The ²F terms of g¹³ with Coulomb repulsion in a trap: a test of Hund's first rule by pair counting

13 electrons occupy the 18 states of one l = 4 shell, without spin–orbit coupling. With n_λ the number of pairs of orbital angular momentum λ,
H = 100 n₀ + 37 n₁ + 25 n₂ − 2 n₃ − 5 n₄ − 21 n₅ − 14 n₆ − 21 n₇ + 26 n₈,
scaled and rounded from Coulomb repulsion between nodeless oscillator orbitals, less its monopole part. Bound E, the lowest of the eleven ²F terms, and compare it with the term that Hund's rules pick.

Bounds are rounded outwards (lower ones down, upper ones up), the certificate's collected terms down, and the distance to Hund's term up. Gaps and percentages come from the printed numbers.

Hund's term ⁶N occurs once and contains the determinant with m = 4, …, −4 up and m = 4, 3, 2, 1 down. That has n₀ = 4/9, n₁ = 13/3, n₂ = 20/9, n₃ ≈ 10.62, n₄ = 4, n₅ ≈ 17.57, n₆ = 52/9, n₇ ≈ 25.48 and n₈ = 68/9, so, from the unrounded numbers, E(⁶N) ≈ −569.404.

Minimizing ⟨H⟩ over mean n_λ ≥ 0, under conditions that every state obeys, bounds E from below. Of the 78 pairs, spin 1/2 makes Y = n₁ + n₃ + n₅ + n₇ = S(S + 1)/2 + 3·13·11/8 = 54 triplets. L = 3 fixes X = 2 n₁ + 6 n₂ + 12 n₃ + 20 n₄ + 30 n₅ + 42 n₆ + 56 n₇ + 72 n₈ at 12 + 13·11·20 = 2872. So E ≥ −1470.0, at n₅ = 580/13, n₆ = 24 and n₇ = 122/13. The squares of the charge and spin multipoles of rank k ≤ 8 can't be negative: G_k = 13 + 2 Σ R_k n_λ ≥ 0 and G′_k = 39 + 2 (Σ_(λ odd) − 3 Σ_(λ even)) R_k n_λ ≥ 0, with the 6j symbol R_k = 9(−1)^λ{4 4 λ; 4 4 k}. The five holes form pairs too. In a channel of w = 2λ + 1 (singlet) or 3(2λ + 1) (triplet) states, reordering the operators counts h_λ = n_λ + w(1 − 2·13/18) ≥ 0 of them, so n₀ ≥ 4/9, n₁ ≥ 4, n₂ ≥ 20/9, n₃ ≥ 28/3, n₄ ≥ 4, n₅ ≥ 44/3, n₆ ≥ 52/9, n₇ ≥ 20 and n₈ ≥ 68/9. With v particles unpaired (the seniority), the quasi-spin Casimir gives n₀ = (13 − v)(7 − v)/36. The levels divide into 2 with v = 3 and 9 with v = 5, so n₀ ≤ 10/9.

Each step imposes the violated condition that raises the bound most. Only the closest runners-up are named, and bounds come from the unrounded minima.
1. G₂ = 13 + (1540 n₀ + 1309 n₁ + 883 n₂ + 334 n₃ − 230 n₄ − 665 n₅ − 791 n₆ − 392 n₇ + 784 n₈)/770 is −55.0 there. Imposing G₂ ≥ 0 gives E ≥ −811.4, at n₂ ≈ 7.09, n₃ ≈ 12.11, n₄ ≈ 16.91 and n₇ ≈ 41.89. In its place, n₈ ≥ 68/9 would give −1167.8, n₁ ≥ 4 would give −1238.0 and G′₆ (which was −30) would give −1252.9.
2. G₄ = 13 + (2002 n₀ + 1001 n₁ − 299 n₂ − 949 n₃ − 467 n₄ + 581 n₅ + 721 n₆ − 784 n₇ + 196 n₈)/1001 is −41.3 there. Imposing G₄ ≥ 0 gives E ≥ −602.7, at n₂ ≈ 18.21, n₅ ≈ 23.93, n₆ = 93/50, n₇ ≈ 30.07 and n₈ ≈ 3.93. In its place, n₅ ≥ 44/3 would give −696.0, n₈ ≥ 68/9 would give −703.5 and G′₇ (which was −25) would give −730.3.
3. Imposing n₀ ≥ 4/9 gives E ≥ −583.0, at n₀ = 4/9, n₂ ≈ 17.90, n₅ ≈ 23.09, n₆ ≈ 2.20, n₇ ≈ 30.91 and n₈ ≈ 3.45. In its place, G₆ (which was −28) would give −587.2.
4. G₆ = 13 + (2860 n₀ − 143 n₁ − 1469 n₂ + 442 n₃ + 1030 n₄ − 1205 n₅ + 601 n₆ − 152 n₇ + 16 n₈)/1430 is −26.3 there. Imposing G₆ ≥ 0 gives E ≥ −568.6, at n₀ = 4/9, n₂ ≈ 5.82, n₃ ≈ 16.11, n₅ ≈ 17.74, n₆ ≈ 9.79, n₇ ≈ 20.15 and n₈ ≈ 7.94. In its place, G′₂ (which was −65) would give −569.4.
5. Imposing n₁ ≥ 4 gives E ≥ −564.1, at n₀ = 4/9, n₁ = 4, n₂ ≈ 8.37, n₃ ≈ 9.32, n₅ ≈ 11.69, n₆ ≈ 12.19, n₇ ≈ 28.99 and n₈ ≈ 3.00. In its place, G₇ (which was −7.1) would give −566.3.
6. Imposing n₈ ≥ 68/9 gives E ≥ −556.5, at n₀ = 4/9, n₁ = 4, n₂ ≈ 2.80, n₃ ≈ 5.31, n₄ ≈ 13.20, n₅ ≈ 20.29, n₇ ≈ 24.41 and n₈ = 68/9. In its place, G₃ (which was −17) would give −560.2.
7. G′₆ = 39 − (8580 n₀ + 143 n₁ − 4407 n₂ − 442 n₃ + 3090 n₄ + 1205 n₅ + 1803 n₆ + 152 n₇ + 48 n₈)/1430 is −2.3 there. Imposing G′₆ ≥ 0 gives E ≥ −550.7, at n₀ = 4/9, n₁ = 4, n₂ ≈ 3.38, n₃ ≈ 4.68, n₄ ≈ 12.62, n₅ ≈ 21.02, n₇ ≈ 24.29 and n₈ = 68/9. In its place, G′₃ (which was −19) would give −554.1.
8. G′₃ = 39 + (2310 n₀ − 539 n₁ + 501 n₂ + 191 n₃ − 1095 n₄ + 245 n₅ + 357 n₆ − 392 n₇ − 588 n₈)/385 is −16.0 there. Imposing G′₃ ≥ 0 gives E ≥ −549.8, at n₀ = 4/9, n₁ = 4, n₂ ≈ 1.24, n₃ ≈ 10.95, n₄ ≈ 8.76, n₅ ≈ 16.64, n₆ ≈ 6.00, n₇ ≈ 22.41 and n₈ = 68/9. In its place, n₆ ≥ 52/9 would give −549.8.
9. Imposing n₂ ≥ 20/9 gives E ≥ −544.0, at n₀ = 4/9, n₁ = 4, n₂ = 20/9, n₃ ≈ 9.21, n₄ ≈ 8.83, n₅ ≈ 18.17, n₆ ≈ 4.95, n₇ ≈ 22.62 and n₈ = 68/9.
10. Imposing n₆ ≥ 52/9 gives E ≥ −540.9, at n₀ = 4/9, n₁ = 4, n₂ = 20/9, n₃ ≈ 9.77, n₄ = 8, n₅ ≈ 17.93, n₆ = 52/9, n₇ ≈ 22.30 and n₈ = 68/9. In its place, G₅ (which was −1.6) would give −541.3.
Now all 25 hold. For a certificate, subtract the conditions with rounded multipliers, collect terms, and give all 78 pairs the lowest coefficient:
H ≥ H − 12.315 G₂ − 73.333 h₀ − 21.727 h₁ − 23.515 h₈ − 9.8485 h₂ − 3.6667 h₆ + 7.3636 (Y − 54) + 0.16793 (X − 2872)
≥ −699.785 + 2.037 n₀ + 2.036 n₁ + 2.036 n₂ + 2.036 n₃ + 2.037 n₄ + 2.037 n₅ + 2.037 n₆ + 2.037 n₇ + 2.037 n₈
≥ −699.785 + 78·2.036 ≥ −541.0. The unrounded certificate, which isn't printed, proves the stronger −540.9.

The best ²F vector in 194 determinants, with n_λ ≈ 0.44, 4.37, 2.75, 10.75, 5.65, 16.79, 7.56, 22.08, 7.60, gives E ≤ −499.3. Its excess of 41.7 over −541.0 comes from the certificate's terms (multiplier times value in the unrounded state), led by 12.315·1.68 for G₂ (50%), 21.727·0.375 for h₁ (20%), 3.6667·1.78 for h₆ (16%), 9.8485·0.525 for h₂ (12%) and 23.515·0.0420 for h₈ (2%). The linear program (5 ms) leaves a gap of 59% of 70.2, that vector's distance to ⁶N. For O cubic in the fermion operators, O†O + OO† ≥ 0 has no three-body part. These T1 and T2 conditions (0.1 s) raise the bound to −519.8 (gap 29%).
So 49.6 ≤ E − E(⁶N) ≤ 70.2, with the lower bound from the run with T1 and T2, whose own certificate isn't printed. The ²F terms obey Hund's first rule, as is proved from step 4 on.

Lower and upper bounds on the lowest term of each of these types, measured from ⁶N:
term | how many | linear program | + T1, T2 | at most
²S | 3 | 30.5 | 51.9 | 98.8
²P | 5 | 30.1 | 51.6 | 85.8
²D | 10 | 29.5 | 50.8 | 73.7
²F | 11 | 28.5 | 49.6 | 70.2
²G | 15 | 27.1 | 48.0 | 65.4
²H | 14 | 25.4 | 46.1 | 67.2
²I | 15 | 23.4 | 43.8 | 61.2
²K | 13 | 21.1 | 41.0 | 65.8
²L | 13 | 18.9 | 38.0 | 60.8